Delsarte–Yudin bounds for 32 quaternionic lines on ℍP³ with the Coulomb repulsion 1/r

N = 32 lines in quaternionic 4-space act as classical particles. Unit vectors x and y have the distance r = √(1 − |⟨x,y⟩|²). The energy E sums 1/r over all 496 pairs, and E₀ is its minimum.

Bounds are rounded outwards (lower ones down, upper ones up). Gaps come from the printed bounds.

With t = |⟨x,y⟩|², a pair has f(t) = 1/(1 − t)^(1/2). The zonal polynomials of ℍP³ are P₁ = (4t − 1)/3, P₂ = (15t² − 9t + 1)/7, P₃ = (55t³ − 55t² + 15t − 1)/14, P₄ = (1001t⁴ − 1430t³ + 660t² − 110t + 5)/126, … By the addition theorem, each structure factor S_k = 1 + (1/16) Σ_pairs P_k(t) is a sum of squares. For h = Σ c_k P_k,
E = 512 c₀ − 16 h(1) + Σ_pairs (f − h) + 16 Σ_(k≥1) c_k S_k,
so E₀ ≥ 512 c₀ − 16 h(1) if h ≤ f and c₁, c₂, … ≥ 0.

Where should h touch f? The uniform moments are ⟨t^j⟩ = 1/4, 1/12, 1/30, … If S₁ to S_m vanished, a particle's 31 partners would have Σ t^j = 32⟨t^j⟩ − 1 = 7, 5/3, 1/15, … up to j = m. Rule m, the Gauss or Radau quadrature for these sums, puts w partners at each root t of a polynomial. As f's derivatives are nonnegative, its Hermite interpolant there is an h ≤ f. Each has c_k ≥ 0, and proves E₀ ≥ 16 Σ w f. The last column is the rule's own 1 + Σ w P_(m+1)(t), which no real configuration can make negative. All entries are calculated from the unrounded t and w.
m | polynomial | t (w) | f(t) | lower bound | S_(m+1)
1 | 31t − 7 | 7/31 (31) | 1.137 | 563.711 | −0.18
2 | t(21t − 5) | 0 (1.6), 5/21 (29.4) | 1.000, 1.146 | 564.510 | 1.3
At m = 3, 15t² + 54t − 13 has a root outside (0, 1). Rule 2 has S₄ = 1.1, S₅ = 0.86, S₆ = 1.1, S₇ = 0.99, S₈ = 0.99, and nothing negative up to k = 14, so by duality those degrees add nothing.

For an explicit h of degree 2, round the nodes to 0, 0.25, 0.25 (doubled where h is tangent). Calculated unrounded and shown to 6 decimals, f's divided differences are
order 0: 1, 1.154701, 1.154701
order 1: 0.618802, 0.7698
order 2: 0.603993
h = 1 + 0.618802t + 0.603993t(t − 0.25)
= 1 + 0.467804t + 0.603993t²
= 1.167284 + 0.62265 P₁ + 0.281863 P₂.
Here f − h = t(t − 0.25)² f⁽³⁾(ξ)/6 ≥ 0, h(1) = 2.071797 and E₀ ≥ 564.50.

The best of 1000 numerical descents has, numerically, 32 inequivalent sites, with t from 0.045 to 0.276. Its verified energy gives 564.510 ≤ E₀ ≤ 564.618. Random positions average 582.71, so the correlation energy (the amount that the upper bound saves) is 18.09. Relative to the correlation energy, the gap is 5.0% at degree 1 and 0.60% at 2.

Of the remaining gap of 0.108, Σ (f − h) supplies 86.1% (all shares are uncertified, and from unrounded values). Here the trial's pairs are assigned to the relaxed optimum's nearest shell in t:
r | partners, relaxed | partners, trial | share of gap
0.873 | 29.4 | 28.88 | 53.9%
1.000 | 1.60 | 2.13 | 32.2%
The S_k supply 13.9%. Forbidding P_k at degree 2 adds the last column to the relative gap. A 0 means zero within the solvers' tolerance.
k | c_k | relaxed S_k | trial S_k | share of gap | loss
1 | 0.619 | 0 | 1.1×10⁻⁵ | 0.1% | 379%
2 | 0.275 | 0 | 0.0034 | 13.8% | 4.4%

No slack term can exceed the gap, so a ground state has every r ≥ 0.61 (by interval bounds on the last f − h; the trial's least is 0.851) and S₁ ≤ 0.108/(16c₁) ≤ 0.011.